A one-dimensional cluster A₂B₂C with contact forces

The real line holds two bosons A of mass 9, two bosons B of mass 1 and one particle C of mass 1. H = Σpᵢ²/2mᵢ + Σgᵢⱼδ(xᵢ − xⱼ) over ten pairs (ħ = 1), where g(AA) = −1, g(AB) = −1, g(AC) = −1, g(BB) = 0 and g(BC) = −1. Is A₂B₂C stable, and where is the bottom E of its spectrum?

Decimal bounds, including those on the margin of stability, are rounded outwards (lower ones down, upper ones up). Percentages come from the printed bounds.

A pair of reduced mass μ has the cusp exp(−κ|x|), with κ = −μg: κ(AA) = 1 × 9/2 = 9/2, κ(AB) = 1 × 9/10 = 9/10, κ(AC) = 1 × 9/10 = 9/10, κ(BB) = 0 × 1/2 = 0 and κ(BC) = 1 × 1/2 = 1/2. So A₂ is bound at −½ × 9/2 × 1 = −9/4, AB is bound at −½ × 9/10 × 1 = −9/20, AC is bound at −½ × 9/10 × 1 = −9/20 and BC is bound at −½ × 1/2 × 1 = −1/4.

Hall–Post: the internal kinetic energy is the sum of the pairs' relative ones with weights (mᵢ + mⱼ)/21, and each weight divides that pair's energy. That gives E ≥ −(9/4)/(6/7) − 4 × (9/20)/(10/21) − 2 × (9/20)/(10/21) − 2 × (1/4)/(2/21) = −2709/200 = −13.5450.

Barta: E is at least the least Hψ/ψ of any positive ψ. The product ψ of the ten cusps cancels every δ, and decays in each gap at the rate a = Σκ of the pairs spanning it. With vᵢ = −∂ᵢ ln ψ/mᵢ, the 16 orderings up to reflection have
ordering | a | v | Hψ/ψ = −Σ½mv² | probability, rounded to sum to 1
AABBC | 36/5, 27/5, 41/10, 14/5 | −4/5, 1/5, 13/10, 13/10, 14/5 | −867/100 | 0.0644
AABCB | 36/5, 27/5, 41/10, 23/10 | −4/5, 1/5, 13/10, 9/5, 23/10 | −817/100 | 0.0784
AACBB | 36/5, 27/5, 23/5, 23/10 | −4/5, 1/5, 4/5, 23/10, 23/10 | −867/100 | 0.0699
ABABC | 36/5, 77/10, 41/10, 14/5 | −4/5, −1/2, 2/5, 13/10, 14/5 | −849/100 | 0.0451
ABACB | 36/5, 77/10, 41/10, 23/10 | −4/5, −1/2, 2/5, 9/5, 23/10 | −799/100 | 0.0550
ABBAC | 36/5, 77/10, 41/5, 14/5 | −4/5, −1/2, −1/2, 3/5, 14/5 | −867/100 | 0.0226
ABBCA | 36/5, 77/10, 41/5, 36/5 | −4/5, −1/2, −1/2, 1, 4/5 | −651/100 | 0.0088
ABCAB | 36/5, 77/10, 77/10, 23/10 | −4/5, −1/2, 0, 3/5, 23/10 | −727/100 | 0.0293
ABCBA | 36/5, 77/10, 77/10, 36/5 | −4/5, −1/2, 0, 1/2, 4/5 | −601/100 | 0.0047
ACABB | 36/5, 41/5, 23/5, 23/10 | −4/5, −1, 2/5, 23/10, 23/10 | −939/100 | 0.0460
ACBAB | 36/5, 41/5, 77/10, 23/10 | −4/5, −1, 1/2, 3/5, 23/10 | −777/100 | 0.0275
BAABC | 23/10, 77/10, 41/10, 14/5 | −23/10, −3/5, 2/5, 13/10, 14/5 | −39/4 | 0.1414
BAACB | 23/10, 77/10, 41/10, 23/10 | −23/10, −3/5, 2/5, 9/5, 23/10 | −37/4 | 0.1721
BABAC | 23/10, 77/10, 41/5, 14/5 | −23/10, −3/5, −1/2, 3/5, 14/5 | −993/100 | 0.0707
BACAB | 23/10, 77/10, 77/10, 23/10 | −23/10, −3/5, 0, 3/5, 23/10 | −853/100 | 0.0458
BBAAC | 23/10, 23/5, 41/5, 14/5 | −23/10, −23/10, −2/5, 3/5, 14/5 | −231/20 | 0.1183
The least value, in BBAAC, proves E ≥ −231/20 = −11.5500. The probabilities go as 1/Πa, halved for ABCBA and BACAB with no separate mirror image, and averaging with their unrounded values gives E ≤ −9.1972.

The v need not be a gradient. Squaring ∂ᵢ + mᵢvᵢ proves E ≥ −max Σ½mv² whenever the separation speeds of two neighbours, before and after their exchange, add up to at least −2g: 2 for AA, 2 for AB, 2 for AC, 0 for BB and 2 for BC. The optimum rounds to this, with v reversed and negated in mirror images.
ordering | v | Σ½mv²
AABBC | −0.82, 0.18, 1.39, 1.39, 2.89 | 9.27975
AABCB | −0.82, 0.18, 1.27, 2.04, 2.54 | 9.28465
AACBB | −0.82, 0.18, 1.11, 2.34, 2.34 | 9.26325
ABABC | −0.87, −0.36, 0.43, 1.4, 2.82 | 9.2591
ABACB | −0.88, −0.47, 0.44, 1.88, 2.46 | 9.25945
ABBAC | −0.9, −0.35, −0.35, 0.68, 2.6 | 9.2283
ABBCA | −0.97, −0.5, −0.5, 0.91, 0.99 | 9.30855
ABCAB | −0.94, −0.57, 0.17, 0.73, 2.32 | 9.24235
ABCBA | −1, −0.59, 0, 0.59, 1 | 9.3481
ACABB | −0.86, −0.62, 0.45, 2.19, 2.19 | 9.22775
ACBAB | −0.94, −0.8, 0.46, 0.72, 2.25 | 9.26605
BAABC | −2.1, −0.61, 0.39, 1.44, 2.71 | 9.27275
BAACB | −2.2, −0.61, 0.39, 1.72, 2.45 | 9.25935
BABAC | −2.11, −0.66, −0.3, 0.65, 2.51 | 9.28255
BACAB | −2.3, −0.67, 0, 0.67, 2.3 | 9.3301
BBAAC | −2.04, −2.04, −0.4, 0.6, 2.36 | 9.2864
In BAACB, for instance, BA has 1.59 + 0.41 = 2 with ABACB, AA has 2 × 1 = 2, AC has 1.33 + 0.67 = 2 with BACAB and CB has 0.73 + 1.27 = 2 with BAABC. Hence E ≥ −9.3481.

For an upper bound, let the rate in a gap depend freely on the two groups that it separates: a = 7.5 for A–AB₂C, 2.3 for B–A₂BC, 2.6 for C–A₂B₂, 5.5 for A₂–B₂C, 7.9 for AB–ABC, 8.2 for AC–AB₂, 4.4 for B₂–A₂C and 4.1 for BC–A₂B.
ordering | probability, rounded to sum to 1 | v | Σ½mv² | contacts Σga
AABBC | 0.0650 | −5/6, 2/9, 1.4, 1.5, 2.6 | 8.832 | −7.5 − 5.5 − 2.6 = −15.6
AABCB | 0.0735 | −5/6, 2/9, 1.4, 1.8, 2.3 | 8.592 | −7.5 − 5.5 − 4.1 − 2.3 = −19.4
AACBB | 0.0685 | −5/6, 2/9, 1.1, 2.1, 2.3 | 8.802 | −7.5 − 5.5 − 4.4 = −17.4
ABABC | 0.0453 | −5/6, −0.4, 19/45, 1.5, 2.6 | 8.512 | −7.5 − 7.9 − 4.1 − 2.6 = −22.1
ABACB | 0.0512 | −5/6, −0.4, 19/45, 1.8, 2.3 | 8.272 | −7.5 − 7.9 − 4.1 − 2.3 = −21.8
ABBAC | 0.0226 | −5/6, −0.4, −0.3, 28/45, 2.6 | 8.372 | −7.5 − 8.2 − 2.6 = −18.3
ABBCA | 0.0078 | −5/6, −0.4, −0.3, 0.7, 5/6 | 6.620 | −7.5 − 8.2 − 7.5 = −23.2
ABCAB | 0.0265 | −5/6, −0.4, 0, 28/45, 2.3 | 7.592 | −7.5 − 7.9 − 7.9 − 2.3 = −25.6
ABCBA | 0.0041 | −5/6, −0.4, 0, 0.4, 5/6 | 6.410 | −7.5 − 7.9 − 7.9 − 7.5 = −30.8
ACABB | 0.0459 | −5/6, −0.7, 19/45, 2.1, 2.3 | 9.022 | −7.5 − 8.2 − 4.4 = −20.1
ACBAB | 0.0256 | −5/6, −0.7, 0.3, 28/45, 2.3 | 7.802 | −7.5 − 8.2 − 7.9 − 2.3 = −25.9
BAABC | 0.1476 | −2.3, −28/45, 19/45, 1.5, 2.6 | 9.694 | −2.3 − 7.9 − 4.1 − 2.6 = −16.9
BAACB | 0.1668 | −2.3, −28/45, 19/45, 1.8, 2.3 | 9.454 | −2.3 − 7.9 − 4.1 − 2.3 = −16.6
BABAC | 0.0738 | −2.3, −28/45, −0.3, 28/45, 2.6 | 9.554 | −2.3 − 7.9 − 8.2 − 2.6 = −21
BACAB | 0.0433 | −2.3, −28/45, 0, 28/45, 2.3 | 8.774 | −2.3 − 7.9 − 7.9 − 2.3 = −20.4
BBAAC | 0.1325 | −2.3, −2.1, −19/45, 28/45, 2.6 | 10.77 | −4.4 − 8.2 − 2.6 = −15.2
The unrounded entries give E ≤ −9.2237, and sums of 3, 8 and 24 such functions, with identical particles told apart and then symmetrized, give −9.2306, −9.2396 and −9.2432 (3.3 s).

Against E ≤ −9.2432, relative gaps are 47% for Hall–Post, 25% for Barta and 0.31% for the unrounded v, whose bound is −9.2717 (40 ms). Uncertified, the optimum's multipliers (and the trial state) give probability 0.171 (0.170) to BAACB, 0.155 (0.150) to BAABC and 0.151 (0.138) to BBAAC, the trial state's three likeliest orderings, while ⟨δ⟩ is 5.09 (5.12) for AA, 1.77 (1.76) for AB, 1.90 (1.89) for AC, 1.04 (1.04) for BB and 1.29 (1.27) for BC.

The same bound on the fragments gives thresholds of at least −6.5244 for B + A₂BC, at least −5.4872 for C + A₂B₂, at least −4.1123 for BC + A₂B, at least −3.8623 for B₂ + A₂C, at least −2.7859 for A₂ + B₂C, at least −2.7059 for A + AB₂C, at least −1.9939 for AB + ABC and at least −1.3523 for AC + AB₂. So A₂B₂C is stable, by at least 2.7188, or about 29% of |E|.